A two-dimensional exciton near a dielectric interface

At the distance d = 3 begins a medium with 1/3 times the permittivity, so v = 1/r + 0.5/√(r² + 36). In excitonic units the relative motion in the continuum plane has H = −½∇² + V, with V = −v. Enclose E, the lowest level with angular momentum m = 3.

Bounds are rounded outwards (lower ones down, upper ones up), and coefficients so as to lower each tangent and raise the parabola. Gaps and percentages come from the printed numbers.

On radial functions, with measure r dr, H = −½(d²/dr² + (1/r)d/dr) + 4.5/r² + V. Near 0, v ≈ 1/r + 1/12, and far out v ≈ 1.5/r − 9/r³. Since V ≥ −1.5/r, the Coulomb level with no nodes, n = 7/2, gives E ≥ −1.5²/(2·3.5²) = −9/98. V is convex in 1/r, so it lies above its tangent at r = 9.5, −0.0127 − 1.303/r. Hence E ≥ −0.0127 − 1.303²/(2·3.5²) ≥ −0.082. V is concave in r², so it lies below the parabola −0.1771 + 0.0003929r² that touches at r = 12. Its frequency is ω = √0.0007858, so E ≤ −0.1771 + 4ω ≤ −0.0649.

The positive function ψ = r³ (r + 4.1)^(0.451) exp(−0.4r) has
  Hψ/ψ = V − 0.08 + 1.015/r + 0.5654/(r + 4.1) + 0.1237995/(r + 4.1)².
Interval arithmetic shows that this exceeds −0.081 everywhere, so by Barta's theorem E does too.
Some values, each from the unrounded v:
r | r·v | V | tangent | parabola | Hψ/ψ
0.3 | 1.02 | −3.42 | −4.36 | −0.177 | 0.0217
1 | 1.08 | −1.08 | −1.32 | −0.177 | −0.0316
3 | 1.22 | −0.408 | −0.447 | −0.174 | −0.0674
5 | 1.32 | −0.264 | −0.273 | −0.167 | −0.0774
8 | 1.40 | −0.175 | −0.176 | −0.152 | −0.0806
10 | 1.43 | −0.143 | −0.143 | −0.138 | −0.0807
20 | 1.48 | −0.0739 | −0.0779 | −0.0199 | −0.0795
30 | 1.49 | −0.0497 | −0.0561 | 0.177 | −0.0792
50 | 1.50 | −0.0299 | −0.0388 | 0.805 | −0.0791

Temple's E ≥ ⟨H⟩ − variance/(ρ − ⟨H⟩) needs a floor ρ under all but one level of m = 3. The tangent at r = 15, with n = 9/2, gives −0.0043 − 1.401²/(2·4.5²) ≥ −0.0528. That is used as ρ. The trial φ = r³ (1 + (101/700)r)exp(−0.43r) has Hφ = r³ (743/17500 − (186749/14000000)r)exp(−0.43r) + (V + 1/r)φ, so ⟨H⟩ ≈ 0.06883 − 0.14887 = −0.08004, the first term being kinetic, with variance 8.89e-7. Subtracting 8.89e-7/0.0272 gives E ≥ −0.08008.

Lehmann's and Ritz's bounds from r³ (1 + (α − 2/7)r)exp(−αr), with a geometric sequence of α chosen afresh in each row. The moments (uncertified) are Ritz's, and the variance is that of the mixture with the highest Temple bound. Gaps are relative to the binding at the best upper bound.
functions | first α | ratio | ⟨r⟩ | ⟨v⟩ | variance | lower | upper | gap/binding | seconds, given the α
1 | 0.43 | – | 10.7 | 0.149 | 8.9e-7 | −0.080073 | −0.080040 | 4.1e-4 | 0.006
2 | 0.28 | 1.5 | 10.8 | 0.147 | 1.9e-7 | −0.0800610 | −0.0800544 | 8.2e-5 | 0.007
3 | 0.39 | 1.2 | 10.8 | 0.147 | 1.6e-8 | −0.08005659 | −0.08005600 | 7.4e-6 | 0.008
5 | 0.4 | 1.2 | 10.8 | 0.147 | 4.7e-9 | −0.080056145 | −0.080056090 | 6.9e-7 | 0.01

So −0.080056145 ≤ E ≤ −0.080056090. Half of the variance comes from r < 4.5 with one function, and from r < 22 with 5. Relative to the binding energy, the earlier lower bounds fall short of the best upper one by 15% (Coulomb), 2.4% (tangent) and 1.2% (Barta).

Some low levels:
m, level | tangent | parabola | lower | upper
0, 1 | −2.089 | −0.581 | −2.082911 | −2.082910
1, 1 | −0.3007 | −0.195 | −0.296476 | −0.296475
0, 2 | −0.3007 | −0.1053 | −0.294160 | −0.294159
2, 1 | −0.1402 | −0.1053 | −0.136072 | −0.136071
1, 2 | −0.1402 | −0.0649 | −0.130348 | −0.130347
0, 3 | −0.1402 | −0.0432 | −0.128501 | −0.128500
So 2p lies at least 0.00231 below 2s, with which 1/r makes it degenerate. The first two s levels' upper bounds give binding energies in the ratio 7.1, against 9 for 1/r.